Can one electron bind five equal nuclei as an irregular cluster? Bounding the critical charge with a few certificates

An electron moves around these fixed nuclei, whose positions in bohr are R times these (x, y, z):
  1: charge 1 at (−0.3, −0.4, −0.2)
  2: charge 1 at (−0.1, 0.5, 0.1)
  3: charge 1 at (−1.2, 0.1, 0)
  4: charge 1 at (0.5, −0.4, 0.3)
  5: charge 1 at (1.1, 0.2, −0.2)
E(R) is the ground-state energy. In atomic units, without the constant repulsion between the nuclei, H = −∇²/2 + V, where V is the sum over the nuclei of −(charge)/(distance from the nucleus). Write Δ for ∇².

The nuclei repel with an energy C/R, where C, the sum of their inverse distances at R = 1, is just over 8.251. If every nucleus has charge Z ≤ 2 instead, and all distances are divided by Z, the total energy is Z²(E(R) + ZC/R). An atom and bare nuclei far apart have −Z²/2. So the shape is bound only if
  ZC < −R(E(R) + 1/2).
Variational calculations with many Gaussians find the right side largest near R = 2.6, where E ≈ −2.1027 makes it 4.167 (computed). So the condition can be met up to about Z = 0.505. The task is to prove, without a basis set, that the right side is at most K = 4.3 for every R up to 10.

A few values of R are enough. With lengths in units of R, R²H is the kinetic energy plus R times a fixed potential, so R²E(R) is a minimum of linear functions of R. It is therefore concave, and lies above its chords. It is 0 at R = 0. The claim is that it lies above the parabola −R²/2 − KR. If a proved bound E ≥ e puts it above by a margin
  m = R²(1/2 + e) + KR,
call √(2m) that point's radius. The chord between two points R₁ < R₂ stays above the parabola if R₂ − R₁ is at most the sum of their radii, since the tangent from each point touches the parabola one radius away. So it is enough to cover the range from 0 to 10 with intervals of these radii, the last of them centred at 10 or beyond.

The local energy of φ = exp(−S) is
  W = Hφ/φ = V + ΔS/2 − |∇S|²/2.
For any state ψ, integration by parts gives ⟨ψ|H − W|ψ⟩ = ∫|∇ψ − ψ∇φ/φ|²/2 ≥ 0, so E ≥ inf W (Barta's inequality). Here S must be finite inside the region. It may have cusps, but no kink across a surface, which would add a delta function to W. “Proved” means that W ≥ the bound was verified for all configurations by interval arithmetic on boxes, with 1/r as a coordinate far away, and with each pole bounded through its coefficient. Proved bounds on E, and their radii, are rounded down.

Terms that are alike share a coefficient, and are written as sums:
  Σ is over all the nuclei
  Σ_A is over nucleus 1
  Σ_B is over nucleus 2
  Σ_C is over nucleus 3
  Σ_D is over nucleus 4
  Σ_F is over nucleus 5
  Σ_K is over the pair (1, 2), 0.97R apart
  Σ_L is over the pair (1, 4), 0.94R apart
  Σ_M is over the pair (4, 5), 0.98R apart
  Σ_N is over the pair (1, 3), 1.0R apart
  Σ_O is over the pair (2, 4), 1.1R apart
  Σ_P is over the pair (2, 3), 1.2R apart
  Σ_U is over the triple (1, 2, 3)
Inside a sum, a, b and d are the electron's distances from the first, second and third nucleus. So |∇a| = 1 and Δa = 2/a, and c = ∇a·∇b is the cosine of the angle between the directions to the two nuclei. Also r² = x² + y² + z².

Each new term in S comes from a scan of simple ones, with constants sized from the charges and the variational calculation at that R. Every candidate in turn is added, with all the coefficients roughly optimized, and one is picked by how much of the gap to the computed E it closes, with a penalty for its length. The other candidates shown are sampled afterwards, favouring those that gain, but leaving out any that beat it or nearly tie.

Round 1. Try R = 0.8. There E ≈ −4.84 (computed), which would allow a radius of 1.2. With only the terms Σ_A(a), Σ_B(a), Σ_C(a), Σ_D(a) and Σ_F(a), S loses too much of the margin. Try about 90 candidates for another term, including these:
  term | best bound | radius
  ln(Σ(exp(−0.5a))) | −5.13 | 0.98
  ln(Σ_A(exp(−0.5a)) + Σ_B(exp(−0.5a)) + 0.7 Σ_C(exp(−0.5a)) + Σ_D(exp(−0.5a)) + Σ_F(exp(−0.5a))) | −5.11 | 0.99
  ln(Σ(exp(−2a))) | −5.01 | 1.1
Keep ln(Σ(exp(−2a))).
With S = 0.3 Σ_A(a) + 0.25 Σ_B(a) + 0.3 Σ_C(a) + 0.3 Σ_D(a) + 0.3 Σ_F(a) − 0.65 ln(Σ(exp(−2a))), E ≥ −5.04 is proved.
So m = 0.8²(1/2 − 5.04) + 4.3×0.8 ≈ 0.534, and the radius is at least 1.03, which reaches from 0 to 1.83. The intervals now reach R = 1.83.

Round 2. Step beyond the intervals by about the last radius, and try R = 2.7. There E ≈ −2.043 (computed), which would allow a radius of 0.85. The terms so far give at best −2.36 (computed), which loses too much of the margin. Try about 360 candidates for another term, including these:
  term | best bound | radius
  Σ_U(abd/(a + b + d)³) | −2.34 | none
  Σ_N((a − b)⁴) | −2.34 | none
  Σ_M(1/(5 + ab)) | −2.36 | none
  ln(Σ_A(exp(−0.8a)) + Σ_B(exp(−0.8a)) + 0.5 Σ_C(exp(−0.8a)) + Σ_D(exp(−0.8a)) + Σ_F(exp(−0.8a))) | −2.12 | none
Keep ln(Σ_A(exp(−0.8a)) + Σ_B(exp(−0.8a)) + 0.5 Σ_C(exp(−0.8a)) + Σ_D(exp(−0.8a)) + Σ_F(exp(−0.8a))). That is still too low, so try about 350 candidates for another term, including these:
  term | best bound | radius
  Σ_P(ln(2 + (a − b)²)) | −2.117 | none
  Σ_P(ln(5 + (a − b)²)) | −2.117 | none
  ln(Σ_A(exp(−0.8a)) + Σ_B(exp(−0.8a)) + Σ_C(exp(−0.8a)) + Σ_D(exp(−0.8a)) + 2 Σ_F(exp(−0.8a))) | −2.110 | none
  ln(Σ(1/(5 + a)²)) | −2.108 | none
Keep ln(Σ(1/(5 + a)²)). That is still too low, so try about 350 candidates for another term, including these:
  term | best bound | radius
  Σ_L((a − b)³) | −2.099 | none
  ln(2 Σ_A(exp(−1.2a)) + Σ_B(exp(−1.2a)) + Σ_C(exp(−1.2a)) + Σ_D(exp(−1.2a)) + Σ_F(exp(−1.2a))) | −2.102 | none
  Σ_B(√(5 + a²)) | −2.108 | none
Keep Σ_L((a − b)³). That is still too low, so try about 360 candidates for another term, including these:
  term | best bound | radius
  ln(Σ_A(exp(−0.8a)) + Σ_B(exp(−0.8a)) + Σ_C(exp(−0.8a)) + Σ_D(exp(−0.8a)) + 0.5 Σ_F(exp(−0.8a))) | −2.0925 | 0.037
  Σ_O(1/(a² + b²)) | −2.0984 | none
  √(5 + r²) | −2.0915 | 0.13
Keep √(5 + r²). That is still too low, so try about 360 candidates for another term, including these:
  term | best bound | radius
  Σ_K(1/(a² + b²)) | −2.092 | 0.093
  xyz/(2 + r²)² | −2.090 | 0.19
  ln(Σ_A(exp(−1.2a)) + Σ_B(exp(−1.2a)) + Σ_C(exp(−1.2a)) + Σ_D(exp(−1.2a)) + 2 Σ_F(exp(−1.2a))) | −2.080 | 0.43
  Σ_P((a − b)²) | −2.092 | 0.093
Keep ln(Σ_A(exp(−1.2a)) + Σ_B(exp(−1.2a)) + Σ_C(exp(−1.2a)) + Σ_D(exp(−1.2a)) + 2 Σ_F(exp(−1.2a))). That still loses over half of the margin, but S has reached its limit of 11 terms.
With S = −0.07 Σ_A(a) − 0.11 Σ_B(a) + 0.077 Σ_C(a) − 0.03 Σ_D(a) − 0.01 Σ_F(a) − 0.006 ln(Σ(exp(−2a))) − 2.7 ln(Σ_A(exp(−0.8a)) + Σ_B(exp(−0.8a)) + 0.5 Σ_C(exp(−0.8a)) + Σ_D(exp(−0.8a)) + Σ_F(exp(−0.8a))) + 1.1 ln(Σ(1/(5 + a)²)) − 0.0007 Σ_L((a − b)³) + 0.4√(5 + r²) + 0.34 ln(Σ_A(exp(−1.2a)) + Σ_B(exp(−1.2a)) + Σ_C(exp(−1.2a)) + Σ_D(exp(−1.2a)) + 2 Σ_F(exp(−1.2a))), E ≥ −2.083 is proved.
So m = 2.7²(1/2 − 2.083) + 4.3×2.7 ≈ 0.0699, and the radius is at least 0.37, which reaches from 2.33 to 3.07. That leaves a hole between 1.83 and 2.33.

Round 3. Try R = 2, inside the hole. There E ≈ −2.564 (computed), which would allow a radius of 0.83. The terms so far lose over half of the margin, but S has reached its limit of 11 terms.
With S = −0.32 Σ_A(a) − 0.35 Σ_B(a) − 0.177 Σ_C(a) − 0.27 Σ_D(a) − 0.28 Σ_F(a) + 0.002 ln(Σ(exp(−2a))) − 2.6 ln(Σ_A(exp(−0.8a)) + Σ_B(exp(−0.8a)) + 0.5 Σ_C(exp(−0.8a)) + Σ_D(exp(−0.8a)) + Σ_F(exp(−0.8a))) − 2 ln(Σ(1/(5 + a)²)) − 0.001 Σ_L((a − b)³) + 1.1√(5 + r²) + 0.2 ln(Σ_A(exp(−1.2a)) + Σ_B(exp(−1.2a)) + Σ_C(exp(−1.2a)) + Σ_D(exp(−1.2a)) + 2 Σ_F(exp(−1.2a))), E ≥ −2.631 is proved.
So m = 2²(1/2 − 2.631) + 4.3×2 ≈ 0.0760, and the radius is at least 0.38, which reaches from 1.62 to 2.38. The intervals now reach R = 3.07.

Round 4. Step beyond the intervals by about the last radius, and try R = 3.4. There E ≈ −1.713 (computed), which would allow a radius of 1.1. The terms so far lose over half of the margin, but S has reached its limit of 11 terms.
With S = 0.04 Σ_A(a) − 0.002 Σ_B(a) + 0.11 Σ_C(a) + 0.03 Σ_D(a) + 0.06 Σ_F(a) − 0.027 ln(Σ(exp(−2a))) − 2.42 ln(Σ_A(exp(−0.8a)) + Σ_B(exp(−0.8a)) + 0.5 Σ_C(exp(−0.8a)) + Σ_D(exp(−0.8a)) + Σ_F(exp(−0.8a))) + ln(Σ(1/(5 + a)²)) − 0.0007 Σ_L((a − b)³) + 0.1√(5 + r²) + 0.46 ln(Σ_A(exp(−1.2a)) + Σ_B(exp(−1.2a)) + Σ_C(exp(−1.2a)) + Σ_D(exp(−1.2a)) + 2 Σ_F(exp(−1.2a))), E ≥ −1.753 is proved.
So m = 3.4²(1/2 − 1.753) + 4.3×3.4 ≈ 0.1353, and the radius is at least 0.52, which reaches from 2.88 to 3.92. The intervals now reach R = 3.92.

Round 5. Step beyond the intervals by about the last radius, and try R = 4.4. There E ≈ −1.411 (computed), which would allow a radius of 1.6. The terms so far lose over half of the margin, but S has reached its limit of 11 terms.
With S = 0.108 Σ_A(a) + 0.05 Σ_B(a) + 0.09 Σ_C(a) + 0.06 Σ_D(a) + 0.07 Σ_F(a) − 0.04 ln(Σ(exp(−2a))) − 2.13 ln(Σ_A(exp(−0.8a)) + Σ_B(exp(−0.8a)) + 0.5 Σ_C(exp(−0.8a)) + Σ_D(exp(−0.8a)) + Σ_F(exp(−0.8a))) + 0.6 ln(Σ(1/(5 + a)²)) − 0.0008 Σ_L((a − b)³) − 0.04√(5 + r²) + 0.5 ln(Σ_A(exp(−1.2a)) + Σ_B(exp(−1.2a)) + Σ_C(exp(−1.2a)) + Σ_D(exp(−1.2a)) + 2 Σ_F(exp(−1.2a))), E ≥ −1.457 is proved.
So m = 4.4²(1/2 − 1.457) + 4.3×4.4 ≈ 0.392, and the radius is at least 0.88, which reaches from 3.52 to 5.28. The intervals now reach R = 5.28.

Round 6. Step beyond the intervals by about the last radius, and try R = 6. There E ≈ −1.138 (computed), which would allow a radius of 2.4.
With S = 0.003 Σ_A(a) − 0.01 Σ_B(a) + 0.007 Σ_C(a) + 0.01 Σ_D(a) − 0.02 Σ_F(a) − 0.04 ln(Σ(exp(−2a))) − 1.7 ln(Σ_A(exp(−0.8a)) + Σ_B(exp(−0.8a)) + 0.5 Σ_C(exp(−0.8a)) + Σ_D(exp(−0.8a)) + Σ_F(exp(−0.8a))) − 0.4 ln(Σ(1/(5 + a)²)) − 0.00005 Σ_L((a − b)³) + 0.08√(5 + r²) + 0.4 ln(Σ_A(exp(−1.2a)) + Σ_B(exp(−1.2a)) + Σ_C(exp(−1.2a)) + Σ_D(exp(−1.2a)) + 2 Σ_F(exp(−1.2a))), E ≥ −1.182 is proved.
So m = 6²(1/2 − 1.182) + 4.3×6 ≈ 1.248, and the radius is at least 1.57, which reaches from 4.43 to 7.57. The intervals now reach R = 7.57.

Round 7. Step beyond the intervals by about the last radius, and try R = 9. There E ≈ −0.913 (computed), which would allow a radius of 3.2.
With S = −0.002 Σ_A(a) + 0.009 Σ_B(a) − 0.015 Σ_C(a) − 0.002 Σ_D(a) − 0.02 Σ_F(a) − 0.04 ln(Σ(exp(−2a))) − 1.5 ln(Σ_A(exp(−0.8a)) + Σ_B(exp(−0.8a)) + 0.5 Σ_C(exp(−0.8a)) + Σ_D(exp(−0.8a)) + Σ_F(exp(−0.8a))) − 0.4 ln(Σ(1/(5 + a)²)) + 0.00001 Σ_L((a − b)³) + 0.03√(5 + r²) + 0.3 ln(Σ_A(exp(−1.2a)) + Σ_B(exp(−1.2a)) + Σ_C(exp(−1.2a)) + Σ_D(exp(−1.2a)) + 2 Σ_F(exp(−1.2a))), E ≥ −0.932 is proved.
So m = 9²(1/2 − 0.932) + 4.3×9 ≈ 3.71, and the radius is at least 2.72, which reaches from 6.28 to 11.72. The intervals now reach R = 11.72.

Round 8. The end of the range needs a certificate of its own, so try R = 10. There E ≈ −0.871 (computed), which would allow a radius of 3.4.
With S = −0.003 Σ_A(a) + 0.009 Σ_B(a) − 0.014 Σ_C(a) + 0.004 Σ_D(a) − 0.02 Σ_F(a) − 0.064 ln(Σ(exp(−2a))) − 1.6 ln(Σ_A(exp(−0.8a)) + Σ_B(exp(−0.8a)) + 0.5 Σ_C(exp(−0.8a)) + Σ_D(exp(−0.8a)) + Σ_F(exp(−0.8a))) − 0.3 ln(Σ(1/(5 + a)²)) + 0.00002 Σ_L((a − b)³) + 0.02√(5 + r²) + 0.4 ln(Σ_A(exp(−1.2a)) + Σ_B(exp(−1.2a)) + Σ_C(exp(−1.2a)) + Σ_D(exp(−1.2a)) + 2 Σ_F(exp(−1.2a))), E ≥ −0.886 is proved.
So m = 10²(1/2 − 0.886) + 4.3×10 ≈ 4.40, and the radius is at least 2.96, which reaches from 7.04 to 12.96. The intervals now reach R = 12.96.

These 8 certificates prove E(R) ≥ −1/2 − 4.3/R for all R ≤ 10. So at none of those sizes can one electron bind this shape if 0.522 ≤ Z ≤ 2, where the lower end is just over K/C. In particular, H₅⁴⁺ is not bound in this shape at any of these sizes.